Stability against breakup of a negative biexciton with hole masses 10 and 3 and electron masses 3, 3 and 1

Five point charges move in continuous three-dimensional space, with H = Σ pᵢ²/2mᵢ + Σᵢ<ⱼ qᵢqⱼ/rᵢⱼ and ħ = 1. Particles 1 to 5 have charges +1, +1, −1, −1, −1 and masses 10, 3, 3, 3, 1. E is the bottom of the spectrum, at zero total momentum, with identical particles symmetric in space. Labels such as 13 name groups of particles. Is there a bound state, and by how much?

All bounds are rounded outwards (lower ones down, upper ones up). Percentages come from the printed numbers and, except the first trial function's, are rounded down.

By the HVZ theorem the continuum starts at the lowest breakup into two fragments. A trial energy proves binding only against lower bounds on those. A fragment with no attraction counts as 0, and a pair with attraction −g/r and ν = 1/mᵢ + 1/mⱼ has −g²/(2ν). Triples are bounded below by a verified local energy (Barta) or by their pairs, and quadruples by a splitting into triples. Upper bounds come from Gaussians or from their own breakups. Rounded outwards:
13, 14: g = 1, ν = 13/30, energy [−1.15385, −1.15384]
15: g = 1, ν = 1.1, energy [−0.45455, −0.45454]
23, 24: g = 1, ν = 2/3, energy −0.75
25: g = 1, ν = 4/3, energy −0.375
123, 124: [−1.15559, −1.15384], not shown to be below its pair 13
125: [−0.46355, −0.46070], at least 1.3% below its pair 15
134: [−1.21393, −1.20695], at least 4.6% below its pair 13
135, 145: [−1.15558, −1.15384], not shown to be below its pair 13
234: [−0.79134, −0.78601], at least 4.8% below its pair 23
235, 245: [−0.75130, −0.75000], not shown to be below its pair 23
1234: [−2.24125, −1.97427]
1235, 1245: [−1.65184, −1.52884]
1345: [−1.39308, −1.20695]
2345: [−0.94045, −0.78601]

The breakups, up to symmetry, are:
fragments | their charges | energy
1234 + 5 | 0, −1 | [−2.24125, −1.97427]
235 + 14 | −1, 0 | [−1.90515, −1.90384]
135 + 24 | −1, 0 | [−1.90558, −1.90384]
134 + 25 | −1, 0 | [−1.58893, −1.58195]
1235 + 4 | 0, −1 | [−1.65184, −1.52884]
234 + 15 | −1, 0 | [−1.24589, −1.24055]
1345 + 2 | −2, +1 | [−1.39308, −1.20695]
123 + 45 | +1, −2 | [−1.15559, −1.15384]
2345 + 1 | −2, +1 | [−0.94045, −0.78601]
125 + 34 | +1, −2 | [−0.46355, −0.46070]
345 + 12 | −3, +2 | 0
The lowest is 1234 + 5.

A first trial function is exp(−Σ aᵢⱼrᵢⱼ²), with a₁₃ = a₁₄ = 0.68, a₁₅ = 0.0016, a₂₃ = a₂₄ = 0.26, a₂₅ = 0.0011 and the rest zero. Its kinetic energy is (3/2)Σaν ≈ (3/2)(2 × 0.68 × 13/30 + 0.0016 × 1.1 + 2 × 0.26 × 2/3 + 0.0011 × 4/3) ≈ 1.409. Each ⟨1/r⟩ is √(8/(πΩ)), where Ω is the pair's resistance in a network of conductances aᵢⱼ: Ω₁₂ = 2.654, Ω₁₃ = Ω₁₄ = 1.267, Ω₁₅ = 370.8, Ω₂₃ = Ω₂₄ = 2.453, Ω₂₅ = 371.3, Ω₃₄ = 2.128, Ω₃₅ = Ω₄₅ = 371.5. The potential energy is 0.9795 − 2 × 1.418 − 0.08287 − 2 × 1.019 − 0.08281 + 1.094 + 2 × 0.08279 ≈ −2.801. The total, about −1.392, is 38% short of −2.24125.

Sums of such Gaussians, symmetrized and with every aᵢⱼ locally optimized as a random search adds terms, under a growing cap on their widths, give in ball arithmetic the upper bounds U. Margins are relative, and rounded down.
Gaussians | U | margin below −2.24125 | below −1.97427 (no proof) | seconds
1 | −1.616 | −27.9% | −18.2% | 0.06
4 | −1.877 | −16.3% | −4.93% | 0.3
12 | −1.954 | −12.9% | −1.03% | 0.9
35 | −1.97190 | −12.1% | −0.121% | 2.1
100 | −1.97419 | −12.0% | −0.00406% | 5.4
300 | −1.97441 | −12.0% | 0.00709% | 36

The best U is 1.4×10⁻⁴ below the fragments' own upper bound, but two upper bounds prove nothing. Binding stays unproved until 1234 + 5 can be shown to lie above −1.97441. A separate splitting of H into triples gives E ≥ −2.7612, so the binding energy is at most 0.787.

In the last trial state (⟨1/r⟩ is rounded so as to raise the energy, and ⟨r⟩ is uncertified):
pairs | qᵢqⱼ | ⟨1/r⟩ | ⟨r⟩ | ⟨r⟩ of the pair alone
12 | +1 | 0.85422 | 1.53 | –
13, 14 | −1 | 1.6568 | 1.04 | 0.650
15 | −1 | 0.0054606 | 233 | 1.65
23, 24 | −1 | 1.1777 | 1.30 | 1.00
25 | −1 | 0.0054606 | 233 | 2.00
34 | +1 | 0.86611 | 1.54 | –
35, 45 | +1 | 0.0054607 | 233 | –